H in a harmonic wire: finding a lower bound with a short, complete proof

An electron moves at distance r from a charge 1 fixed at the origin, and at distance ρ from the z axis. A harmonic trap centred on the origin has frequency 0 along z and 0.8 across. E is the ground-state energy. In atomic units
  H = −∇²/2 + V, with V = 8ρ²/25 − 1/r.
A large variational calculation gives a computed E, which guides the searches but is not used in the proofs. The task is to prove a lower bound without a basis set, and to find an upper bound.

The configurations are 0 ≤ ρ ≤ r. The lowest state is unique and has no nodes, so it is a function of r and ρ. With Δ = ∇²,
  |∇r|² = 1, |∇ρ|² = 1, ∇r·∇ρ = ρ/r, Δr = 2/r, Δρ = 1/ρ.

The local energy of φ = exp(−S) is
  W = Hφ/φ = V + ΔS/2 − |∇S|²/2.
For any state ψ of this form, integration by parts gives ⟨ψ|H − W|ψ⟩ = ∫|∇ψ − ψ∇φ/φ|²/2 ≥ 0, so E ≥ inf W (Barta's inequality). Here S must be finite inside the region. It may have cusps, but no kink across a surface, which would add a delta function to W. To be checked by hand, the proof must be short, so allow at most 20 terms in the numerator of W minus a constant, as one fraction in r and ρ. Limits are for ε → 0⁺. Proved bounds are rounded outwards, the window comes from the printed bounds, and its percentage is rounded up.

A beam search adds simple terms to S one at a time, within that limit, with constants sized from the variational calculation. At each step it keeps up to three forms of S, judged by their gap to the computed E and the length of the numerator, and in all it tries about 90. The steps below retrace the start of the winning form, and show in hindsight that all but the last fall short of the final bound. Each new term is compared with others that are picked afterwards, from those that do clearly worse, or from the best few of those that are too long for the search.

Start with S = αr, for which
  W = (α − 1)/r − α²/2 + 8ρ²/25.
A search over simple configurations finds one that bounds inf W from above.
  At r = 1, ρ = 0.5 (at 30° to the axis), W is W₁ = −α²/2 + α − 23/25.
So inf W ≤ W₁ = −21/50 − (α − 1)²/2. Whatever the coefficients, that is at most −0.42.

Some candidates for a term βf, with all the coefficients optimized (computed):
  f | terms in the numerator | best β | inf W
  ln(2 + ρ²) | 7 | 0.27 | −0.31
  ρ³/(2 + r) | 24 | no gain (meaning under about 1% of what is left to gain)
  ρ⁴/(1 + r)⁴ | 34 | no gain
  ρ²/(2 + ρ²) | 11 | 0.26 | −0.34
  ρ²/(2 + ρ) | 13 | 0.35 | −0.31
  ρ²/(2 + r)² | 18 | no gain
  ρ² | 4 | 0.15 | −0.27
Another candidate within the limit, rρ²/(0.5 + r), does better at this step. But the winning form has f = ρ², for which Δf = 4, so that S = αr + βρ² and
  W = (α − 1)/r + 2β − α²/2 − 2αβρ²/r + 2(4 − 25β²)ρ²/25.
A search over simple configurations finds a few that bound inf W from above.
  At r = 0.5, ρ = 0.5 (perpendicular to the axis), W is W₁ = −α²/2 − αβ − β²/2 + 2α + 2β − 48/25.
  At r = 1, ρ = 0 (along the axis), W is W₂ = −α²/2 + α + 2β − 1.
  At r = 1, ρ = 1 (perpendicular to the axis), W is W₃ = −α²/2 − 2αβ − 2β² + α + 2β − 17/25.
So inf W ≤ W₁/4 + W₂/8 + 5W₃/8 = −α²/2 − 3αβ/2 − 11β²/8 + 5α/4 + 2β − 103/100 = −373/1600 − (4α + 6β − 5)²/32 − (4β − 1)²/64. Whatever the coefficients, that is at most −0.233.

Some candidates for a term γf, with all the coefficients optimized (computed):
  f | terms in the numerator | best γ | inf W
  ln(3 + r²) | 12 | 0.14 | −0.242
  ρ⁴/r³ | 11 | −0.018 | −0.233
  ρ⁴/r² | 10 | −0.032 | −0.241
  ρ²/(2 + r) | 15 | −0.50 | −0.184
  ρ⁴/(2 + r)² | 28 | 0.25 | −0.228
  ρ | 7 | no gain
The winning form has f = ρ²/(2 + r), for which Δf = 4/(2 + r) − 6ρ²/(r(2 + r)²) + 2ρ²/(2 + r)³, so that S = αr + βρ² + γρ²/(2 + r) and
  W = (α − 1)/r + 2β + 8ρ²/25 + 2γ/(2 + r) − 3γρ²/(r(2 + r)²) + γρ²/(2 + r)³ − (α − γρ²/(2 + r)²)²/2 − (2βρ + 2γρ/(2 + r))²/2 − ρ(2βρ + 2γρ/(2 + r))(α − γρ²/(2 + r)²)/r.
A search over simple configurations finds a few that bound inf W from above.
  At r = 1, ρ = 1 (perpendicular to the axis), W is W₁ = −α²/2 − 2αβ − 5αγ/9 − 2β² − 10βγ/9 − 25γ²/162 + α + 2β + 10γ/27 − 17/25.
  At r = 1.5, ρ = 1.5 (perpendicular to the axis), W is W₂ = −α²/2 − 3αβ − 33αγ/49 − 9β²/2 − 99βγ/49 − 1089γ²/4802 + 2α/3 + 2β + 88γ/343 + 4/75.
  At r = 0.5, ρ = 0 (along the axis), W is W₃ = −α²/2 + 2α + 2β + 4γ/5 − 2.
So inf W ≤ W₁/2 + W₂/10 + 2W₃/5 = −α²/2 − 13αβ/10 − 761αγ/2205 − 29β²/20 − 3341βγ/4410 − 194167γ²/1944810 + 41α/30 + 2β + 122903γ/231525 − 851/750, which is concave. Whatever the coefficients, that is at most −0.178.

Some candidates for a term δf, with all the coefficients optimized (computed):
  f | terms in the numerator | best δ | inf W
  ln(1 + r² − ρ²) | 37 | 0.032 | −0.176
  r²/(2 + r) | 15 | 0.13 | −0.172
The winning form has f = r²/(2 + r), for which Δf = 6/(2 + r) − 6r/(2 + r)² + 2r²/(2 + r)³, so that S = αr + βρ² + γρ²/(2 + r) + δr²/(2 + r).
The winning form has one more term, ρ²/(r(2 + r)), which raises inf W to about −0.169 (computed). But no short proof is found beyond this step, so stop here.
This step's optimum has α ≈ 1.00, β ≈ 0.311, γ ≈ −0.462 and δ ≈ 0.128. To leave room to round the coefficients, aim for E ≥ −0.175. No short proof of that is found, so settle for E ≥ −0.177.

Round the coefficients to fractions one at a time, optimizing the rest again. Repeat with larger denominators, and keep the shortest proof found. With S = r + 31ρ²/100 − 23ρ²/(50(2 + r)) + 3r²/(25(2 + r)),
  ∂S/∂r = 1 + 6r/(25(2 + r)) − 3r²/(25(2 + r)²) + 23ρ²/(50(2 + r)²) = (200 + 224r + 56r² + 23ρ²)/(50(2 + r)²)
  ∂S/∂ρ = 31ρ/50 − 23ρ/(25(2 + r)) = ρ(16 + 31r)/(50(2 + r))
  ΔS = 2/r + 31/25 − 28/(25(2 + r)) − 18r/(25(2 + r)²) + 69ρ²/(25r(2 + r)²) + 6r²/(25(2 + r)³) − 23ρ²/(25(2 + r)³)
Multiply W + 0.177 by D = 5000r(2 + r)⁴, which is positive, one part at a time:
  D(V + 0.177) = −80000 − 145840r − 91680r² − 18760r³ + 25600rρ² + 2080r⁴ + 51200r²ρ² + 885r⁵ + 38400r³ρ² + 12800r⁴ρ² + 1600r⁵ρ²
  DΔS/2 = 80000 + 187200r + 178400r² + 27600ρ² + 91600r³ + 23000rρ² + 25800r⁴ + 4600r²ρ² + 3100r⁵
  D|∇S|²/2 = r(200 + 224r + 56r² + 23ρ²)² + 2ρ²(16 + 31r)(2 + r)(200 + 224r + 56r² + 23ρ²) + rρ²(16 + 31r)²(2 + r)²
    = 40000r + 89600r² + 12800ρ² + 72576r³ + 55760rρ² + 25088r⁴ + 66224r²ρ² + 1472ρ⁴ + 3136r⁵ + 33268r³ρ² + 4117rρ⁴ + 8308r⁴ρ² + 1426r²ρ⁴ + 961r⁵ρ²
  N = D(W + 0.177) = 1360r − 2880r² + 14800ρ² + 264r³ − 7160rρ² + 2792r⁴ − 10424r²ρ² − 1472ρ⁴ + 849r⁵ + 5132r³ρ² − 4117rρ⁴ + 4492r⁴ρ² − 1426r²ρ⁴ + 639r⁵ρ²
Put ρ = rv, with r ≥ 0 and 0 ≤ v ≤ 1. Then
  N = 1360r − 2880r² + 264r³ + 2792r⁴ + 14800r²v² + 849r⁵ − 7160r³v² − 10424r⁴v² + 5132r⁵v² + 4492r⁶v² − 1472r⁴v⁴ + 639r⁷v² − 4117r⁵v⁴ − 1426r⁶v⁴
Rounding each coefficient down gives N ≥ Q, where
  Q = rQ₁
  Q₁ = 1360 − 2880r + 264r² + 2790r³ + 14800rv² + 849r⁴ − 7160r²v² − 10500r³v² + 5130r⁴v² + 4490r⁵v² − 1480r³v⁴ + 639r⁶v² − 4120r⁴v⁴ − 1430r⁵v⁴
    Its terms come closest to cancelling near r = 1.2, v² = 1, so try simple squares, including some that are small there, and choose among them by linear programming:
    = 10(2 + 13v² + 106rv²)(3 − 2r²)² + 130(1 − v²)(3 − 5r)² + 30rv²(2 + r³)(5 − 4r)² + 50r(4 − 7r)² + 10r(1 − v²)(14 + 22r² + 26r³ + 148r²v² + 412r³v² + 143r⁴v²) + 10 + 80r + 54r² + 120r³ + 509r⁴ + 50r²v² + 20r⁵v² + 159r⁶v²
In the final forms, every term is a product of squares and of factors that are nonnegative in the allowed ranges, so W ≥ −0.177 everywhere, and E ≥ −0.177.

For an upper bound, try ψ = P exp(−S), with S = αr and P a polynomial. With the parameters optimized (computed), a constant polynomial gives −0.0946. Add up to three more terms, one at a time, for as long as each closes at least 5% of the gap to the computed E and leaves the working short.
For the first of them, eight candidates are tried. The best, and a few of those that do clearly worse, would give:
  r² − ρ²: −0.1040
  ρ²: −0.1338
  r⁴: −0.1077
Keep ρ².
The other seven are tried for the next term, and are listed in the same way:
  r³: −0.1367
  ρ⁴: −0.1446
  r: −0.1500
  r²: −0.1349
  r² − ρ²: −0.1349
Keep r.
The other six are tried for the next term, and are listed in the same way:
  rρ²: −0.1500
  ρ⁴: −0.1504
  r²: −0.1500
  r³: −0.1500
Keep ρ⁴.

Take S = 3r/2 and P = 172 − 55ρ² + 107r + ρ⁴. By the variational principle E ≤ ⟨WP² + |∇P|²/2⟩/⟨P²⟩, where ⟨X⟩ is the mean of X with weight exp(−2S). Here
  W = V + ΔS/2 − |∇S|²/2 = 1/(2r) − 9/8 + 8ρ²/25
  P² = 29584 + 36808r + 11449r² − 18920ρ² − 11770rρ² + 3369ρ⁴ + 214rρ⁴ − 110ρ⁶ + ρ⁸
  |∇P|²/2 = 11449/2 − 11770ρ²/r + 6050ρ² + 428ρ⁴/r − 440ρ⁴ + 8ρ⁶
Averaged over directions, ρ² → 2r²/3, ρ⁴ → 8r⁴/15, ρ⁶ → 16r⁶/35, ρ⁸ → 128r⁸/315 and ρ¹⁰ → 256r¹⁰/693. The radial integral has the weight r², with r from 0 to ∞. Every integrand is then a polynomial times an exponential, and ∫rⁿ exp(−kr) = n!/kⁿ⁺¹.
With the exact means, ⟨P²⟩ ≈ 55294 and ⟨WP² + |∇P|²/2⟩ ≈ −8311.8, which proves E ≤ −0.1503.

Together, −0.177 ≤ E ≤ −0.1503, a window of 0.0267. The continuum starts at 0.8, so the state is bound, and the window is at most 2.9% of its binding energy.